Young-diagram inequalities for an SU(3) strip with three sites, one triangle and one pentagon per cell

For each n ∈ ℤ, the sites aₙ, bₙ and cₙ have three states (colours), P swaps two sites, and

H = Σₙ [P(aₙ, bₙ) + P(bₙ, aₙ₊₁) + P(aₙ, cₙ) + P(cₙ, aₙ₊₂) + P(bₙ, bₙ₊₁)].

Bound the ground-state energy per cell, e, in exact rationals.

Bounds are rounded outwards (lower ones down, upper ones up), but values after ≈ are rounded to the nearest. The gap and percentages come from the printed bounds.

Averaged over n, let x = ⟨P(aₙ, bₙ) + P(bₙ, aₙ₊₁)⟩/2, y = ⟨P(aₙ, cₙ) + P(cₙ, aₙ₊₂)⟩/2 and z = ⟨P(bₙ, bₙ₊₁)⟩, so that e = 2x + 2y + z. A block here is two groups of sites, with one coupling inside each and one between them. The sum P(A) of all swaps in a group equals Σ(column − row) over the boxes of its Young diagram, which has at most three rows and is written by row lengths. The swaps across are P(A; B) = P(A ∪ B) − P(A) − P(B), and α⊗β → γ gives the diagrams of A, B and A ∪ B. A block's lowest level, averaged over its images under the lattice's symmetries, is a linear inequality on the means, and a linear program combines these.

Single bonds give x ≥ −1, y ≥ −1 and z ≥ −1, so e ≥ −2 − 2 − 1 = −5. Such blocks of three gain nothing in x, y and z alone.

Blocks of four sites:
- P(c₁, b₂, c₃; a₃) is least for [21]⊗[1] → [211], at −2 − 0 = −2, so x + 2y ≥ −2 (the last optimum had −3).
- P(b₁, a₂, b₃; b₂) is least for [21]⊗[1] → [211], at −2 − 0 = −2, so x + 2z ≥ −2 (was −3).
- P(a₁, a₂, b₂; b₁) is least for [21]⊗[1] → [211], at −2 − 0 = −2, so 2x + z ≥ −2 (was −3).
Then e = (x + 2y) + (1/3)(x + 2z) + (1/3)(2x + z) ≥ −2 − 2/3 − 2/3 = −10/3 ≈ −3.3333. An optimal point is x = −2/3, y = −2/3, z = −2/3.

Blocks of five sites:
- P(b₁, a₂, a₃, b₃; b₂) is least for [22]⊗[1] → [221], at −2 − 0 = −2, tied with [31]⊗[1] → [311], so x + z ≥ −1 (was −4/3).
Then e = (x + 2y) + (x + z) ≥ −2 − 1 = −3. An optimal point is x = 0, y = −1, z = −1. Such blocks of six gain nothing in x, y and z alone.

Bring in the uncoupled p = ⟨P(aₙ, aₙ₊₂)⟩, which must cancel in the end:
- P(c₁, b₂, b₃, c₃; a₃) is least for [22]⊗[1] → [221], at −2 − 0 = −2, tied with [31]⊗[1] → [311], so x + y ≥ −1.
- P(a₁, c₁, b₂, b₃, c₃; a₃) is least for [32]⊗[1] → [321], at 0 − 2 = −2, tied with [41]⊗[1] → [411], so 2x + 2y + p ≥ −2.
- 2P(a₁, a₃; c₁) − P(a₁, a₃) is least for [11]⊗[1] → [111], at 2(−3 + 1) − (−1) = −3, tied with [2]⊗[1] → [21], so 4y − p ≥ −3.
Then e = (1/2)(x + y) + (1/4)(2x + 2y + p) + (x + z) + (1/4)(4y − p) ≥ −1/2 − 1/2 − 1 − 3/4 = −11/4 = −2.75. An optimal point is x = −1/4, y = −3/4, z = −3/4, p = 0.

All two-group blocks of up to six among nine consecutive sites (ordered a₁, b₁, c₁, a₂, …), with 16 unknowns, stay at −11/4. The uncoupled p was picked with hindsight, by trying subsets of the means in this program's certificate.

From above, take products of antisymmetrized blocks. A swap is −1 inside one, and between blocks its mean is the chance of equal colours. Periods of 1, 2, 3 and 4 cells were searched.
- Single sites, repeated every two cells: give colour 1 to a₁, a₂, colour 2 to b₁, c₁, c₂ and colour 3 to b₂. Then x = 0, y = 0 and z = 0, so e ≤ 0.
- Pairs, repeated every three cells: antisymmetrize c₁a₃ in colours {1, 2}, a₂c₂ in colours {1, 2} and b₃b₄ in colours {1, 2}; give colour 3 to a₁, b₂, c₃. Then x = (4×0 + 2×1/2)/6 = 1/6, y = (4×0 − 2×1)/6 = −1/3 and z = (2×0 − 1)/3 = −1/3, so e ≤ −2/3 ≈ −0.6667.
- Up to three sites, repeated every three cells: antisymmetrize b₁a₂b₂ in a singlet, c₂a₄c₄ in a singlet and a₃b₃c₃ in a singlet. Then x = (3×1/3 − 3×1)/6 = −1/3, y = (−3×1 + 3×1/3)/6 = −1/3 and z = (−1 + 2×1/3)/3 = −1/9, so e ≤ −13/9 ≈ −1.4444.

Numerically, weighted clusters of 9 sites certify e ≥ −2.519 (0.9 s for the best cluster tried), and a matrix-product state of bond dimension 32 certifies e ≤ −1.998 (4 s). The gap between the rational bounds −11/4 and −13/9 is 1.31, about 36% of the best upper bound's depth below the infinite-temperature energy of 5/3.

The matrix-product state has x = −0.350, y = −0.461, z = −0.376 and p = 0.199 (uncertified).